Frustrating spins 1 and 3/2 on an edge-capped square

Sites 1, 2, 3, 4 have spin s = 3/2; site 5 has spin s = 1. H = Σ J Sᵢ·Sⱼ over 6 bonds:
J = 2 on 1–5, 2–5
J = 1 on 1–4, 2–3
J = x on 1–2, 3–4
As x rises from 0, bound the first point x* at which the ground state's total spin changes.

Bounds are rounded outwards (lower ones down, upper ones up), and the intercepts and slopes of the states' lines are rounded up. Percentages come from the printed bounds.

Write H = A + xB. For x ≤ 0, Lieb–Mattis applies to the sublattices {1,2} and {3,4,5}, of spins 2×3/2 = 3 and 2×3/2 + 1 = 4, so S = 1. Let E be the lowest energy with S = 1, and F that of the other 7 sectors. Certified diagonalization (<0.1 s) gives, at x = 0:
S | multiplets | energy ≥ | slope ⟨B⟩ ≤
0 | 9 | −13.135 | 0.286
1 | 24 | −13.956 | 3.767
2 | 30 | −12.547 | 4.021
3 | 27 | −10.497 | 4.195
4 | 19 | −7.770 | 4.437
The 3 sectors left out have energy ≥ −4.398.

Split B into solvable pieces:
  S₁·S₂ ≥ −(3/2)×(3/2 + 1) = −3.75
  S₃·S₄ ≥ −(3/2)×(3/2 + 1) = −3.75
So B ≥ −3.75 − 3.75 = −7.5. By Weyl, F ≥ −13.135 − 7.5x while E's state at x = 0 gives E ≤ −13.955 + 3.767x, so x* ≥ 0.82/11.267 ≥ 0.0727.

E and F are concave, so they lie above their chords and below their states' lines ⟨A⟩ + x⟨B⟩. The spin holds while one of E's lines is under F's chords, and has changed once one of F's lines is under E's chords. A coarse scan first finds the spin changed at x = 0.5, so start there.
x = 0.5: E ≥ −12.68 with line −12.621 − 0.115x, and F ≥ −13.43 (S = 0) with line −12.547 − 1.762x.
  −13.955 + 3.767x minus F's chord is −0.82 at 0 and 1.3585 at 0.5, so x* ≥ 0.5×0.82/2.1785 ≥ 0.18.
  −12.547 − 1.762x minus E's chord is 1.409 at 0 and −0.748 at 0.5, so x* ≤ 0.5×1.409/2.157 ≤ 0.33.
x = 0.25: E ≥ −13.102 with line −13.828 + 2.91x, and F ≥ −13.154 (S = 0) with line −13.025 − 0.509x.
  −13.828 + 2.91x minus F's chord is −0.693 at 0 and 0.0535 at 0.25, so x* ≥ 0.25×0.693/0.7465 ≥ 0.2320.
  −13.025 − 0.509x minus E's chord is 0.931 at 0 and −0.05025 at 0.25, so x* ≤ 0.25×0.931/0.98125 ≤ 0.2372.
x = 0.235: E ≥ −13.1457 with line −13.8495 + 2.9953x, and F ≥ −13.146 (S = 0) with line −13.0405 − 0.4486x.
  −13.8495 + 2.9953x minus F's chord is −0.7145 at 0 and 0.0003955 at 0.235, so x* ≥ 0.235×0.7145/0.7148955 ≥ 0.2348.
  −13.0405 − 0.4486x minus E's chord is 0.9155 at 0 and −0.000221 at 0.235, so x* ≤ 0.235×0.9155/0.915721 ≤ 0.2350.

So 0.2348 ≤ x* ≤ 0.2350. The width is 0.085% of the lower end, and Weyl's bound reached 31% of that end. To first order in x, S = 0 would cross at (−13.135 + 13.956)/(3.767 − 0.286) ≈ 0.236. Classical spins start to cant near 0.232. Further diagonalization finds a ground state with S = 0 at x = 0.236, 0.5, 1, 1.5, 2 and 3; S = 1 at x = 5 and 10.